The anatomy of a DQG certificate for 1,2,5-thiadiazole (C₂H₂N₂S) with C1–H1 at 2.1 Å, (10e, 9o)

The model geometry is planar C2v, with these bond lengths in Å: C1–C2 1.41; C1–N2, C2–N1 1.31; each N–S 1.62; C1–H1, C2–H2 1.07. Angles: N2–C1–C2 113°, H1–C1–C2 127°. From there C1–H1 is set to 2.1 Å, the pieces moving rigidly. H is the Coulomb Hamiltonian of 10 electrons in the 9 natural orbitals of a ¹A′ CASSCF/6-31G solution, with 17 inner orbitals (16 a′, 1 a″) kept full. This finite model is defined by its integrals in double precision, and its lower bounds say nothing about the continuum.

Orbitals (Cs labels; main atomic weights):
1 (a″): π(N–S); S 3p 83%, N2 2p 8%
2 (a′): σ(C2–H2); H2 1s 41%, C2 2p 40%
3 (a″): π(C–C, C–N); C2 2p 41%, C1 2p 33%
4 (a″): π(C–N); N2 2p 41%, N1 2p 34%
5 (a′): σ(C1–H1); H1 1s 48%, C1 2p 37%
6 (a′): σ*(C1–H1); H1 1s 52%, C1 2p 31%
7 (a″): π*(C–N, N–S); N2 2p 33%, N1 2p 27%, C1 2p 17%
8 (a″): π*(C–C, C–N); C2 2p 40%, C1 2p 34%
9 (a′): σ*(C2–H2); H2 1s 56%, C2 2p 22%

The determinant Φ with occupations |222220000⟩ lies at −582.8908 hartree. E is H's lowest singlet eigenvalue, in millihartree (mEh) from there, and −E will be called the correlation energy. Which spin and symmetry blocks of the D, Q and G conditions carry the lower bound, and which squares hold its slack?

Energy bounds are rounded outwards (lower ones down, upper ones up). The gaps and percentages that follow come from the printed numbers, except the channels' shares in Φ and Ψ, which are rounded to add up to 100%.

⟨H⟩ is linear in the one- and two-electron density matrices (the moments), so its minimum under conditions that every state obeys is a lower bound, here certified in interval arithmetic. The minimizing moments are called the optimum. With annihilators a, occupations n = a†a and their total N, ⟨B†B⟩ ≥ 0 for any linear combination B of monomials aa (D), a†a† (Q) or a†a (G). The moments are spin-invariant, and obey the sum rules ⟨X(N − 10)⟩ = ⟨XS_z⟩ = 0 for X = 1 or a†a. So the 10 electrons form 15 singlet and 30 triplet pairs, and the 8 holes 10 and 18. The singlet operators are P(p,q) = (a_p↑a_q↓ + a_q↑a_p↓)/√2, P(p,p) = a_p↑a_p↓ and C(p,q) = (a†_p↑a_q↑ + a†_p↓a_q↓)/√2, and the triplets are represented by R(p,q) = a_p↑a_q↑ and M(p,q) = a†_p↑a_q↓. Each condition thus splits into a singlet and a triplet channel, which are matrices with a row for each operator.

Full CI (2,676 ¹A′ functions) gives a state Ψ with the leading weights |222220000⟩ 0.776, |222202000⟩ 0.115, |222020200⟩ 0.030, |221120110⟩ 0.027, |220220020⟩ 0.0084, |202220002⟩ 0.0061 and occupations 1.994, 1.982, 1.929, 1.881, 1.734, 0.266, 0.125, 0.072, 0.018. Ψ proves E ≤ −161.47 and is numerically exact, so a lower bound's gap to that is its own slack. DQG gives E ≥ −175.86 in 1.6 s, a gap of 14.39 mEh, or 8.9% of the correlation energy.

The multipliers found write H − L = Σ w B†B, with L the bound and w ≥ 0 in mEh, up to the sum rules and the spin average. So in Φ the squares add up to −L = 175.86 mEh. These are the largest, with the leading terms of each normalized B (all such details are uncertified).
block | terms of B that annihilate Φ | its other terms | w | ⟨B†B⟩ in Φ | product
G singlet A′ | 0.57 C(5,6) + 0.34 C(4,7) − 0.29 C(7,8) + … | 0.26 C(5,5) + 0.23 C(6,5) − 0.10 C(4,4) − 0.09 C(2,2) − 0.09 C(3,3) + … | 495 | 0.062 | 30.7
G singlet A′ | 0.57 C(4,7) − 0.44 C(5,6) − 0.39 C(3,8) + … | −0.20 C(6,5) + 0.14 C(3,3) + 0.13 C(7,4) − 0.09 C(2,2) − 0.07 C(7,3) + … | 388 | 0.071 | 27.5
Q singlet A′ | 0.76 P†(5,5) − 0.41 P†(5,6) + 0.23 P†(3,3) + … | 0.30 P†(6,6) + 0.05 P†(7,7) + 0.05 P†(8,8) + 0.05 P†(7,8) + … | 132 | 0.097 | 12.8
G singlet A′ | 0.96 C(2,9) + … | 0.09 C(9,2) − 0.09 C(2,2) + 0.09 C(3,3) − 0.05 C(6,5) − 0.04 C(5,5) + … | 909 | 0.014 | 12.7
That is 48% of the sum.

In Ψ they add up to the gap, and the bound would be exact if every B annihilated Ψ. These are the largest there.
block | terms of B that annihilate Φ | its other terms | w | ⟨B†B⟩ in Ψ | product
G singlet A″ | 0.52 C(6,8) − 0.52 C(3,5) + 0.25 C(5,3) + … | 0.03 C(6,4) − 0.02 C(6,3) + 0.01 C(7,5) + … | 67.8 | 0.018 | 1.22
G singlet A″ | 0.53 C(8,9) − 0.47 C(2,3) − 0.34 C(2,4) + … | 0.01 C(6,4) − 0.01 C(9,4) + … | 168 | 0.0057 | 0.958
G singlet A′ | 0.53 C(9,9) + 0.28 C(3,8) − 0.27 C(6,6) + … | 0.51 C(2,2) − 0.26 C(5,5) − 0.13 C(4,4) − 0.11 C(1,1) + … | 1072 | 0.00076 | 0.815
G singlet A′ | 0.44 C(4,8) − 0.40 C(3,7) + 0.36 C(6,6) + … | 0.36 C(5,5) − 0.25 C(4,4) − 0.22 C(1,1) + 0.17 C(2,2) − 0.10 C(7,3) + … | 572 | 0.0014 | 0.801
That is 26% of the sum.

Each channel's share of those two sums, over all its squares before rounding, and the bound without it:
channel | rows | in Φ | in Ψ | E ≥ without it | factor on the gap
D singlet | 45 | 10% | 9% | −179.88 | ×1.28
D triplet | 36 | < 1% | 6% | −176.47 | ×1.04
Q singlet | 45 | 16% | 10% | −185.7 | ×1.68
Q triplet | 36 | < 1% | 7% | −177.08 | ×1.08
G singlet | 81 | 52% | 49% | −738 | ×40.1
G triplet | 81 | 22% | 19% | −188.2 | ×1.86

Without the G singlet, the optimum violates G, for example on orbitals 6 [σ*(C1–H1)], 7 [π*(C–N, N–S)], 8 [π*(C–C, C–N)] and 9 [σ*(C2–H2)]. Take B₁ = n₆↑, B₂ = n₉↓ and B₃ = a†₇↓a₈↓.
rounded mean of | Ψ | optimum
B₁†B₁ = n₆↑ | 0.133 | 0.494
B₂†B₂ = n₉↓ | 0.009 | 0.465
B₃†B₃ = (1−n₇↓)n₈↓ = n₈↓ − n₇↓n₈↓ | 0.032 | 0.060
B₁†B₂ = n₆↑n₉↓ | 0.001 | 0.459
B₁†B₃ = n₆↑a†₇↓a₈↓ | 0.002 | −0.185
B₂†B₃ = n₉↓a†₇↓a₈↓ | 0.000 | 0.197
For B = B₁ − B₂ + B₃, the last column gives ⟨B†B⟩ = 0.494 + 0.465 + 0.060 − 2×0.459 − 2×0.185 − 2×0.197 = −0.663, against 0.176 in Ψ.

Without the G triplet, the optimum violates G, for example on orbitals 4 [π(C–N)], 5 [σ(C1–H1)], 6 [σ*(C1–H1)] and 8 [π*(C–C, C–N)]. Take B₁ = a†₆↑a₅↓, B₂ = a†₅↑a₆↓ and B₃ = a†₄↑a₈↓.
rounded mean of | Ψ | optimum
B₁†B₁ = n₅↓(1−n₆↑) = n₅↓ − n₅↓n₆↑ | 0.864 | 0.864
B₂†B₂ = (1−n₅↑)n₆↓ = n₆↓ − n₅↑n₆↓ | 0.131 | 0.130
B₃†B₃ = (1−n₄↑)n₈↓ = n₈↓ − n₄↑n₈↓ | 0.010 | 0.041
B₁†B₂ = a†₅↓a₆↑a†₅↑a₆↓ = −a†₅↑a†₅↓a₆↓a₆↑ | 0.332 | 0.331
B₁†B₃ = a†₅↓a₆↑a†₄↑a₈↓ = −a†₄↑a†₅↓a₈↓a₆↑ | −0.020 | −0.098
B₂†B₃ = a†₆↓a₅↑a†₄↑a₈↓ = −a†₄↑a†₆↓a₈↓a₅↑ | −0.010 | −0.009
For B = B₁ − 2B₂ + B₃, the last column gives ⟨B†B⟩ = 0.864 + 4×0.130 + 0.041 − 4×0.331 − 2×0.098 + 4×0.009 = −0.059, against 0.070 in Ψ.

Without the Q singlet, the optimum violates Q, for example on orbitals 2 [σ(C2–H2)], 5 [σ(C1–H1)] and 6 [σ*(C1–H1)]. Take B₁ = a†₂↑a†₂↓ and B₂ = a†₅↑a†₆↓.
rounded mean of | Ψ | optimum
B₁†B₁ = (1−n₂↑)(1−n₂↓) = 1 − n₂↑ − n₂↓ + n₂↑n₂↓ | 0.008 | 0.010
B₂†B₂ = (1−n₅↑)(1−n₆↓) = 1 − n₅↑ − n₆↓ + n₅↑n₆↓ | 0.002 | 0.000
B₁†B₂ = a₂↓a₂↑a†₅↑a†₆↓ = a†₅↑a†₆↓a₂↓a₂↑ | 0.000 | 0.023
In the last column B₂ has a mean square of about zero, which by Cauchy–Schwarz leaves no room for such a cross term. For B = B₁ − B₂, ⟨B†B⟩ = 0.010 + 0.000 − 2×0.023 = −0.036, against 0.010 in Ψ.

Without the D singlet, the optimum violates D, for example on orbitals 5 [σ(C1–H1)], 6 [σ*(C1–H1)] and 8 [π*(C–C, C–N)]. Take B₁ = a₅↓a₅↑, B₂ = a₆↓a₆↑ and B₃ = a₈↓a₈↑.
rounded mean of | Ψ | optimum
B₁†B₁ = n₅↑n₅↓ | 0.862 | 0.864
B₂†B₂ = n₆↑n₆↓ | 0.128 | 0.126
B₃†B₃ = n₈↑n₈↓ | 0.015 | 0.021
B₁†B₂ = a†₅↑a†₅↓a₆↓a₆↑ | −0.332 | −0.332
B₁†B₃ = a†₅↑a†₅↓a₈↓a₈↑ | −0.006 | −0.038
B₂†B₃ = a†₆↑a†₆↓a₈↓a₈↑ | 0.003 | −0.008
For B = B₁ + 3B₂ + 2B₃, the last column gives ⟨B†B⟩ = 0.864 + 9×0.126 + 4×0.021 − 6×0.332 − 4×0.038 − 12×0.008 = −0.158, against 0.094 in Ψ.

Without the Q triplet, the optimum violates Q, for example on orbitals 3 [π(C–C, C–N)], 5 [σ(C1–H1)], 6 [σ*(C1–H1)] and 8 [π*(C–C, C–N)]. Take B₁ = a†₃↑a†₈↑ and B₂ = a†₅↑a†₆↑.
rounded mean of | Ψ | optimum
B₁†B₁ = (1−n₃↑)(1−n₈↑) = 1 − n₃↑ − n₈↑ + n₃↑n₈↑ | 0.0171 | 0.0133
B₂†B₂ = (1−n₅↑)(1−n₆↑) = 1 − n₅↑ − n₆↑ + n₅↑n₆↑ | 0.0027 | −0.0003
B₁†B₂ = a₈↑a₃↑a†₅↑a†₆↑ = a†₅↑a†₆↑a₈↑a₃↑ | −0.0005 | −0.0056
The last column's −0.0003 for B₂ is already impossible, and the cross term makes it worse. For B = B₁ + 2B₂, ⟨B†B⟩ = 0.0133 − 4×0.0003 − 4×0.0056 = −0.0103, against 0.0259 in Ψ.

Dropping a single symmetry block of G gives these lower bounds, and factors on the gap.
symmetry | rows | singlet | triplet
A′ | 41 | −736 (×39.9) | −188.2 (×1.86)
A″ | 40 | −180.93 (×1.35) | −175.89 (×1.00)